One biased qubit and one mode with transverse coupling

With Pauli matrices X, Y, Z and an untruncated oscillator a, in units of a's quantum,
H = 0.25X + 1.5Z + a†a + 1.5X(a + a†).
Bound the ground energy E from below, by sums of squares and by constraints on the ground state's moments.

Bounds are rounded outwards (lower ones down, upper ones up). Gaps and percentages come from the printed numbers, unless stated otherwise.

H is real. A Ritz state with up to 16 quanta gives E ≤ −2.7685980, which is S ≈ 1.25 below the uncoupled level at −1.521. Dropping the square A†A with A = 1.5X + a leaves −2.25 + 0.25X + 1.5Z, so E ≥ −3.7707, a gap of 0.80 S.

Any other squares A†A may be dropped too, if what remains acts on the qubit alone. Letting A combine a, a† and qubit operators of the same symmetry gives −2.9057, closing 86% of that gap. Further terms in A, the best pair first, with the runners-up in brackets:
Za and Za†: −2.8268, 94% closed (in their place, the pair with Xa would reach about −2.8622 and that with iYa −2.9057).
Xa and Xa†: −2.7851, 98% closed (in their place, the pair with iYa would reach about −2.7851).

Pruned and rounded, such a certificate is H = R + Σ Qᵢⱼvᵢ†vⱼ, with Q positive semidefinite and given by its lower triangle:
v = (1, X, iY, a, a†, Xa, Xa†, Za, Za†),
Q = [0.009; 0.012, 2.191; 0.022, −0.783, 0.377; 0.005, 1.003, −0.344, 0.538; 0.007, 0.409, −0.14, 0.132, 0.12; −0.003, −0.404, 0.155, −0.113, −0.127, 0.143; 0.006, 0.392, −0.134, 0.127, 0.113, −0.121, 0.111; 0.023, 0.09, 0.047, 0.033, 0.037, −0.026, 0.035, 0.077; −0.002, −0.114, 0.038, −0.037, −0.033, 0.035, −0.032, −0.011, 0.011].
Expanding reproduces H's terms with oscillators, for example:
Xa: −0.003 + 0.006 + 1.003 + 0.409 + 0.047 + 0.038 = 1.5
a†a: 0.538 + 0.12 + 0.143 + 0.111 + 0.077 + 0.011 = 1
a: 0.005 + 0.007 − 0.404 + 0.392 = 0
iYa: −0.09 − 0.114 + 0.344 − 0.14 = 0
Za: 0.023 − 0.002 − 0.155 + 0.134 = 0
a²: 0.132 − 0.121 − 0.011 = 0
Xa²: 0.127 − 0.127 = 0
Xa†a: −2·0.113 + 2·0.113 = 0
iYa²: 0.035 − 0.035 = 0
Za²: −0.037 + 0.037 = 0
What remains is R = −2.819, so E ≥ −2.819. This short version closes 95% of the first gap.

Allowing every A that is linear in the oscillator is the same as minimizing ⟨H⟩ over moments of degree 2 with all ⟨A†A⟩ ≥ 0, and gives −2.7851. An eigenstate also has ⟨[H, O]⟩ = 0, which that optimum violates. Of the most violated cases, these four gain most, with shares from unrounded bounds:
[H, Za] = −1.5iY − 0.5iYa − Za − 3i(Ya² + Ya†a) has the mean 0.25. Imposed alone, it closes 27% of what is left.
[H, Xa] = −1.5 − Xa + 3iYa has the mean 0.076. Imposed alone, it closes 19% of what is left.
[H, Xa²] = −3a − 2Xa² + 3iYa² has the mean −0.27. Imposed alone, it closes 18% of what is left.
[H, iYa] = −1.5Z + 3Xa − iYa − 0.5Za − 3(Za² + Za†a) has the mean 0.26. Imposed alone, it closes 4.2% of what is left.
A ground state has ⟨O†[H, O]⟩ ≥ 0 as well, since O cannot lower its energy. One case limits the fourth moment:
O = a²: ⟨3Xa†²a + 2a†²a²⟩ ≤ 0.

In the table O runs over the products whose commutator fits the degree, and ⟨Oᵢ†[H, Oⱼ]⟩ is a positive matrix.
constraints | moments | lower bound | gap/S | time
degree 2: squares | 13 | −2.7851 | 0.013 | 8 ms
and [H, O] | 13 | −2.7705 | 0.0015 | 10 ms
and O†[H, O] | 13 | −2.7705 | 0.0015 | 10 ms
degree 4: squares alone | 32 | −2.7851 | 0.013 | 20 ms
and O†[H, O] for O = a² | 32 | −2.7717 | 0.0025 | 10 ms
and [H, O] | 32 | −2.76905 | 3.6e-4 | 20 ms
and O†[H, O] | 32 | −2.7686011 | 2.5e-6 | 30 ms
Squares of degree 4 alone gain nothing, as their quartic terms cannot cancel. The solver's residuals are bounded with the ground state's ‖aᵏψ‖ ≤ 1.5ᵏ, which follows from taking those powers for O. Maximizing ⟨H⟩ under the last row's constraints gives E ≤ −2.7661 with no trial state.

With ⟨H⟩ held below the Ritz bound, the sixth row encloses these moments of the equal mixture of ground states:
moment | first row's optimum (uncertified) | proved
⟨X⟩ | −0.783 | [−0.918, −0.910]
⟨Z⟩ | −0.376 | [−0.361, −0.358]
⟨Xa⟩ | −1.294 | [−1.307, −1.301]
⟨a²⟩ | 1.941 | [1.952, 1.961]
⟨a†a⟩ | 1.856 | [1.90, 1.92]